Three-index conditions on a few orbitals: the 1,3-butadiene radical anion (H₂CCHCHCH₂⁻), (9e, 9o)

The model geometry is planar C2h, with these bond lengths in Å: C1–C2, C3–C4 1.39; C2–C3 1.39; C1–H1, C4–H6 1.08; C1–H2, C4–H5 1.08; C2–H3, C3–H4 1.09. Angles: C3–C2–C1 127°, H3–C2–C1 117°, H1–C1–C2 122°, H2–C1–C2 122°. Dihedrals: C4–C3–C2–C1 180°, C3–C2–C1–H1 180°. H is the Coulomb Hamiltonian of 9 electrons in the 9 natural orbitals of a ²Au CASSCF/cc-pVDZ solution, with 11 inner orbitals (5 ag, 1 au, 5 bu) kept full. This finite model is defined by its integrals in double precision, and its lower bounds say nothing about the continuum.

Orbitals (C2h labels; main atomic weights):
1 (ag): σ(C2–C3); C2/C3 2p 74%, C2/C3 2s 22%
2 (bu): σ(C1–H1, C4–H6); H1/H6 1s 46%, C1/C4 2p 39%
3 (ag): σ(C1–H1, C4–H6); H1/H6 1s 48%, C1/C4 2p 39%
4 (bg): π(C1–C2, C3–C4); C1/C4 2p 73%, C2/C3 2p 25%
5 (au): π*(C1–C2, C3–C4); C1/C4 2p 73%, C2/C3 2p 23%
6 (bg): π*(C–C); C2/C3 2p 65%, C1/C4 2p 26%
7 (bu): σ*(C1–H1, C4–H6); H1/H6 1s 51%, C1/C4 2p 25%
8 (ag): σ*(C1–H1, C4–H6); H1/H6 1s 50%, C1/C4 2p 27%
9 (bu): σ*(C2–C3); C2/C3 2p 54%, C2/C3 2s 42%

The determinant Φ with occupations |222210000⟩ and unpaired spins up lies at −154.8469 hartree. E is H's lowest doublet eigenvalue, in millihartree (mEh) from there, and −E will be called the correlation energy. On which orbitals must T1 and T2′ be imposed to mend the DQG lower bound?

Energy bounds are rounded outwards (lower ones down, upper ones up). The gaps and percentages that follow come from the printed numbers.

⟨H⟩ is linear in the one- and two-electron density matrices (the moments), so its minimum under conditions that every state obeys is a lower bound, here certified in interval arithmetic. The minimizing moments are called the optimum. With annihilators a, occupations n = a†a and their total N, ⟨B†B⟩ ≥ 0 for any linear combination B of monomials aa (D), a†a† (Q) or a†a (G). For aaa (T1) or a†aa (T2), the three-electron terms cancel in ⟨B†B + BB†⟩ ≥ 0. T2′ is ⟨B†B + CC†⟩ ≥ 0, where C is of type a†aa and B adds single annihilators to it. With S_z = S = 1/2, the sum rules are ⟨X(N↑ − 5)⟩ = ⟨X(N↓ − 4)⟩ = ⟨XS₊⟩ = 0 for X = 1 or a†a.

Full CI (2,188 ²Au functions) gives a state Ψ with the leading weights |222210000⟩ 0.937, |222111000⟩ 0.028, |211210110⟩ 0.0077, |222012000⟩ 0.0069, |022210002⟩ 0.0040, |220210020⟩ 0.0020 and occupations 1.989, 1.981, 1.981, 1.954, 0.998, 0.048, 0.019, 0.019, 0.011. Ψ proves E ≤ −72.7439 and is numerically exact, so a lower bound's gap to that is its own slack. DQG gives E ≥ −78.78 in 1.0 s, a gap of 6.0361 mEh, or 8.3% of the correlation energy.

Restricted to k orbitals, T1 and T2′ are matrices with one row for each operator, or C(2k,3) + 2k C(2k,2) + 2k rows. The DQG optimum, with (uncertified) occupations 1.987, 1.979, 1.979, 1.948, 1.001, 0.052, 0.021, 0.021, 0.013, violates them by over 10⁻⁵ on 12 of the 36 pairs, 65 of the 84 triples and 125 of the 126 quadruples of orbitals. An eigenvalue is the least value of a condition's mean square over B with coefficients of norm 1. Each line below adds the conditions on one of the most violated sets to DQG, or on all sets of a size at once, as separate matrices.
orbitals | rows | lowest eigenvalue | E ≥ | DQG gap closed
{3,9} | 32 | −0.0014 | −78.78 | 0%
{7,9} | 32 | −0.0011 | −78.78 | 0%
{2,3,9} | 116 | −0.0021 | −78.77 | 0.2%
{7,8,9} | 116 | −0.0017 | −78.76 | 0.3%
{1,3,9} | 116 | −0.0016 | −78.74 | 0.7%
{1,2,3,9} | 288 | −0.0030 | −78.66 | 2.0%
{1,3,7,9} | 288 | −0.0029 | −78.63 | 2.5%
{1,5,7,9} | 288 | −0.0028 | −78.70 | 1.3%
{1,2,7,9} | 288 | −0.0027 | −78.70 | 1.3%
all pairs | 1152 | – | −78.77 | 0.2%

Now grow the best of those quadruples, 1 [σ(C2–C3)], 3 [σ(C1–H1, C4–H6)], 7 [σ*(C1–H1, C4–H6)] and 9 [σ*(C2–C3)], by adding each time the orbital that exposes the lowest eigenvalue. The DQG optimum violates T1 on the set. For B = a₉↓a₇↓a₁↑ (braces are anticommutators), {B†, B} = n₁↑n₇↓n₉↓ + (1−n₁↑)(1−n₇↓)(1−n₉↓) = 1 − n₁↑ − n₇↓ − n₉↓ + n₁↑n₇↓ + n₁↑n₉↓ + n₇↓n₉↓ has the mean 0.0009 in Ψ, but −0.0009 in that optimum.
The DQG optimum violates T2′ on the set. For B = a†₉↑a₉↓a₇↓, {B†, B} = n₇↓(1−n₉↑)n₉↓ + (1−n₇↓)n₉↑(1−n₉↓) = n₉↑ − n₇↓n₉↑ + n₇↓n₉↓ − n₉↑n₉↓ has the mean 0.0009 in Ψ, but −0.0008 in that optimum. With 288 rows on {1,3,7,9} (1.1 s), E ≥ −78.63: 2.5% of the DQG gap is closed.

Adding orbital 2, 4, 5, 6 or 8 would expose an eigenvalue of −0.0023, −0.0021, −0.0016, −0.0022 or −0.0027, so 8 [σ*(C1–H1, C4–H6)] is next. The previous optimum violates T1 on the enlarged set. Take B₁ = a₉↑a₈↓a₁↓ and B₂ = a₉↓a₈↑a₁↓.
rounded mean of | Ψ | optimum
{B₁†, B₁} = n₁↓n₈↓n₉↑ + (1−n₁↓)(1−n₈↓)(1−n₉↑) = 1 − n₁↓ − n₈↓ − n₉↑ + n₁↓n₈↓ + n₁↓n₉↑ + n₈↓n₉↑ | 0.0013 | 0.0005
{B₂†, B₂} = n₁↓n₈↑n₉↓ + (1−n₁↓)(1−n₈↑)(1−n₉↓) | 0.0005 | 0.0000
{B₁†, B₂} = [n₁↓ + (1−n₁↓)]a†₈↓a†₉↑a₉↓a₈↑ = a†₈↓a†₉↑a₉↓a₈↑ | 0.0000 | 0.0007
In the last column B₂ has a mean square of about zero, which by Cauchy–Schwarz leaves no room for such a cross term. For B = B₁ − B₂, ⟨B†B + BB†⟩ = 0.0005 + 0.0000 − 2×0.0007 = −0.0009, against 0.0018 in Ψ.
The previous optimum violates T2′ on the enlarged set. Take B₁ = a†₈↓a₇↑a₁↑, B₂ = a†₇↓a₈↑a₁↑ and B₃ = a†₃↓a₉↑a₁↑.
rounded mean of | Ψ | optimum
{B₁†, B₁} = n₁↑n₇↑(1−n₈↓) + (1−n₁↑)(1−n₇↑)n₈↓ = n₈↓ + n₁↑n₇↑ − n₁↑n₈↓ − n₇↑n₈↓ | 0.0056 | 0.0027
{B₂†, B₂} = n₁↑(1−n₇↓)n₈↑ + (1−n₁↑)n₇↓(1−n₈↑) | 0.0058 | 0.0019
{B₃†, B₃} = n₁↑(1−n₃↓)n₉↑ + (1−n₁↑)n₃↓(1−n₉↑) | 0.0003 | 0.0002
{B₁†, B₂} = −[n₁↑ + (1−n₁↑)]a†₇↑a†₇↓a₈↓a₈↑ = −a†₇↑a†₇↓a₈↓a₈↑ | −0.0041 | −0.0026
{B₁†, B₃} = −[n₁↑ + (1−n₁↑)]a†₃↓a†₇↑a₉↑a₈↓ = −a†₃↓a†₇↑a₉↑a₈↓ | 0.0000 | 0.0008
{B₂†, B₃} = −[n₁↑ + (1−n₁↑)]a†₃↓a†₈↑a₉↑a₇↓ = −a†₃↓a†₈↑a₉↑a₇↓ | 0.0000 | 0.0008
For B = B₁ + B₂ − B₃, the last column gives ⟨B†B + BB†⟩ = 0.0027 + 0.0019 + 0.0002 − 2×0.0026 − 2×0.0008 − 2×0.0008 = −0.0036, against 0.0035 in Ψ. With 580 rows on {1,3,7,8,9} (1.6 s), E ≥ −78.48: 5.0% of the DQG gap is closed.

Adding orbital 2, 4, 5 or 6 would expose an eigenvalue of −0.0046, −0.0022, −0.0016 or −0.0024, so 2 [σ(C1–H1, C4–H6)] is next. The previous optimum violates T1 on the enlarged set. Take B₁ = a₉↓a₇↑a₃↓ and B₂ = a₉↓a₈↑a₂↓.
rounded mean of | Ψ | optimum
{B₁†, B₁} = n₃↓n₇↑n₉↓ + (1−n₃↓)(1−n₇↑)(1−n₉↓) = 1 − n₃↓ − n₇↑ − n₉↓ + n₃↓n₇↑ + n₃↓n₉↓ + n₇↑n₉↓ | 0.00535 | 0.00317
{B₂†, B₂} = n₂↓n₈↑n₉↓ + (1−n₂↓)(1−n₈↑)(1−n₉↓) | 0.00544 | 0.00202
{B₁†, B₂} = [n₉↓ + (1−n₉↓)]a†₃↓a†₇↑a₈↑a₂↓ = a†₃↓a†₇↑a₈↑a₂↓ | −0.00449 | −0.00293
In the last column the cross term's size exceeds the Cauchy–Schwarz limit √(0.00317×0.00202) = 0.00253. For B = B₁ + B₂, ⟨B†B + BB†⟩ = 0.00317 + 0.00202 − 2×0.00293 = −0.00067, against 0.00181 in Ψ.
The previous optimum violates T2′ on the enlarged set. Take B₁ = a†₈↓a₈↑a₃↑ and B₂ = a†₇↓a₈↑a₂↑.
rounded mean of | Ψ | optimum
{B₁†, B₁} = n₃↑n₈↑(1−n₈↓) + (1−n₃↑)(1−n₈↑)n₈↓ = n₈↓ + n₃↑n₈↑ − n₃↑n₈↓ − n₈↑n₈↓ | 0.0055 | 0.0031
{B₂†, B₂} = n₂↑(1−n₇↓)n₈↑ + (1−n₂↑)n₇↓(1−n₈↑) | 0.0053 | 0.0027
{B₁†, B₂} = −[n₈↑ + (1−n₈↑)]a†₃↑a†₇↓a₈↓a₂↑ = −a†₃↑a†₇↓a₈↓a₂↑ | 0.0042 | 0.0035
In the last column the cross term's size exceeds the Cauchy–Schwarz limit √(0.0031×0.0027) = 0.0029. For B = B₁ − B₂, ⟨B†B + BB†⟩ = 0.0031 + 0.0027 − 2×0.0035 = −0.0012, against 0.0024 in Ψ. With 1,024 rows on {1,2,3,7,8,9} (2.9 s), E ≥ −77.43: 22% of the DQG gap is closed.

Adding orbital 4, 5 or 6 would expose an eigenvalue of −0.0027, −0.0019 or −0.0027, so 6 [π*(C–C)] is next. With 1,652 rows on {1,2,3,6,7,8,9} (4.0 s), E ≥ −76.82: 32% of the DQG gap is closed.

Adding orbital 4 or 5 would expose an eigenvalue of −0.0022 or −0.0028, so 5 [π*(C1–C2, C3–C4)] is next. With 2,496 rows on {1,2,3,5,6,7,8,9} (6.8 s), E ≥ −75.04: 62% of the DQG gap is closed.

Orbital 4 [π(C1–C2, C3–C4)] comes last. With 3,588 rows on {1,2,3,4,5,6,7,8,9} (18 s), E ≥ −72.8404: 98% of the DQG gap is closed, and 0.0965 mEh (0.13% of the correlation energy) is left.

So 8 of the 9 orbitals, with 70% of the rows, bring 63% of what all 9 gain.